18 + 6 unequal charges on the sphere S² with the inverse-cube repulsion 1/r³

24 classical particles lie on the unit sphere in ℝ³: 18 of kind A with charge q = 1 and 6 of kind B with charge q = 6. A pair at chord distance r has the energy qq′ times 1/r³. Enclose the lowest total energy E₀.

Bounds are rounded outwards (lower ones down, upper ones up). Unless stated otherwise, gaps come from the printed bounds.

With t = x·y = 1 − r²/2, two unit charges have f(t) = 1/(2 − 2t)^(3/2). The zonal polynomials of S² are P₁ = t, P₂ = (3t² − 1)/2, P₃ = (5t³ − 3t)/2, P₄ = (35t⁴ − 30t² + 3)/8, … By the addition theorem, Σ_ij z_i z_j P_k(t_ij) ≥ 0 for any weights z.

First take z = q. Then any h = Σ c_k P_k ≤ f with c₁, c₂, … ≥ 0 gives E₀ ≥ [2916c₀ − 234h(1)]/2, as Σq = 54 and Σq² = 234. That is the Delsarte–Yudin problem for M = 162/13 ≈ 12.462 equal particles. If their low multipoles vanished, a particle's partners would have Σ t^j = M⟨t^j⟩ − 1, with the uniform average ⟨t^j⟩, that is −1, 3.1538, −1, 1.4923, −1, 0.7802, … The best h of degree m touches f at the nodes t of their Gauss or Radau rule, with weights w, and proves 117 Σ w f. The table uses the unrounded t and w.
m | t (w) | f(t) | lower bound
1 | −0.087 (11.46) | 0.3119 | 418
2 | −1 (2.79), 7/34 (8.68) | 0.1250, 0.4996 | 547
3 | −7/11 (5.39), 2/5 (6.07) | 0.1689, 0.7607 | 647
4 | −1 (1.07), −0.433 (5.28), 0.462 (5.11) | 0.1250, 0.2061, 0.8953 | 678
5 | −0.940 (1.45), −0.394 (5.01), 0.468 (5) | 0.1308, 0.2147, 0.9102 | 680

A single h touches f at the same t for all pairs, whatever their charges. Instead give pairs of the kinds a and b their own h_ab = c_ab + Σ G_k[a, b] P_k ≤ f. If the matrices G_k are positive semidefinite, each multipole term T_k = ½ Σ_ij q_i q_j G_k[a_i, a_j] P_k(t_ij) is nonnegative, and E is a constant plus Σ_pairs qq′(f − h_ab) + Σ T_k. A certificate of degree 4, checked in interval arithmetic, is
h_AA = 0.906 + 2.068 P₁ + 2.127 P₂ + 1.735 P₃ + 0.894 P₄
h_AB = 0.8231 + 1.461 P₁ + 1.244 P₂ + 0.745 P₃ + 0.263 P₄
h_BB = 0.6788 + 1.033 P₁ + 0.728 P₂ + 0.327 P₃ + 0.078 P₄
The G_k pass an exact positivity test, with determinants 0.0017, 0.00092, 0.012, 0.00056. The constant is qq′c_ab for each pair, less ½q² Σ_k G_k[a, a] for each particle:
E₀ ≥ 153 × 0.906 + 648 × 0.8231 + 540 × 0.6788 − 9 × 6.824 − 108 × 2.166 = 743.1948.

Semidefinite programs give the best certificates. The middle columns are the dual optimum's nearest shell with at least 0.05 partners, as t (partners), and are uncertified.
degree | A around A | A around B | B around B | lower bound | seconds
1 | 0.036 (17) | −0.056 (18) | −0.158 (5) | 421 | 0.08
2 | 0.373 (11.65) | 0.249 (14.42) | 0.099 (3.64) | 559 | 0.1
4 | 0.704 (6.93) | 0.534 (7.41) | 0.288 (2.68) | 743.5 | 0.2
6 | 0.797 (3.62) | 0.596 (7.4) | 0.234 (2.33) | 801.2 | 0.3
8 | 0.805 (2.69) | 0.635 (7.04) | 0.328 (0.72) | 818.46 | 0.4
13 | 0.8 (2.53) | 0.645 (6.99) | 0.339 (0.2) | 820.89 | 0.7
22 | 0.8 (2.53) | 0.645 (6.99) | 0.323 (0.22) | 820.94 | 1.4

The best of 800 numerical descents (point group D3h) has its nearest pairs in these ranges (up to four in a row).
pairs | t (partners) | energy of all such pairs
A around A | 0.81 to 0.79 (3), 0.46 (0.33), 0.34 to 0.33 (2.67), 0.12 (0.33) | 151.165
A around B | 0.66 to 0.63 (6), 0.2 to 0.17 (3), 0.08 (2), −0.35 (2) | 481.199
B around B | 0.42 (1), −0.06 (2), −0.65 (2) | 191.643
So 820.94 ≤ E₀ ≤ 824.01. Relative to the upper bound, the gap is 17% with a single h of degree 5, and with matrices 49% at degree 1, 32% at 2, 9.8% at 4, 2.8% at 6, 0.67% at 8, 0.38% at 13 and 0.37% at 22.

From unrounded values, the last gap comes from f − h on BB pairs (43%), f − h on AB pairs (13%), T₁₀ (12%), T₁₄ (7%) and other terms, each no larger (25% in all). In the degree-22 certificate, the top eigenvectors of G₁, G₂, …, times the charges, weight a B 3.54, 2.86, 2.16, 1.42, 0.68, −0.09, −0.79, −1.34 times as much as an A, against the charge ratio 6.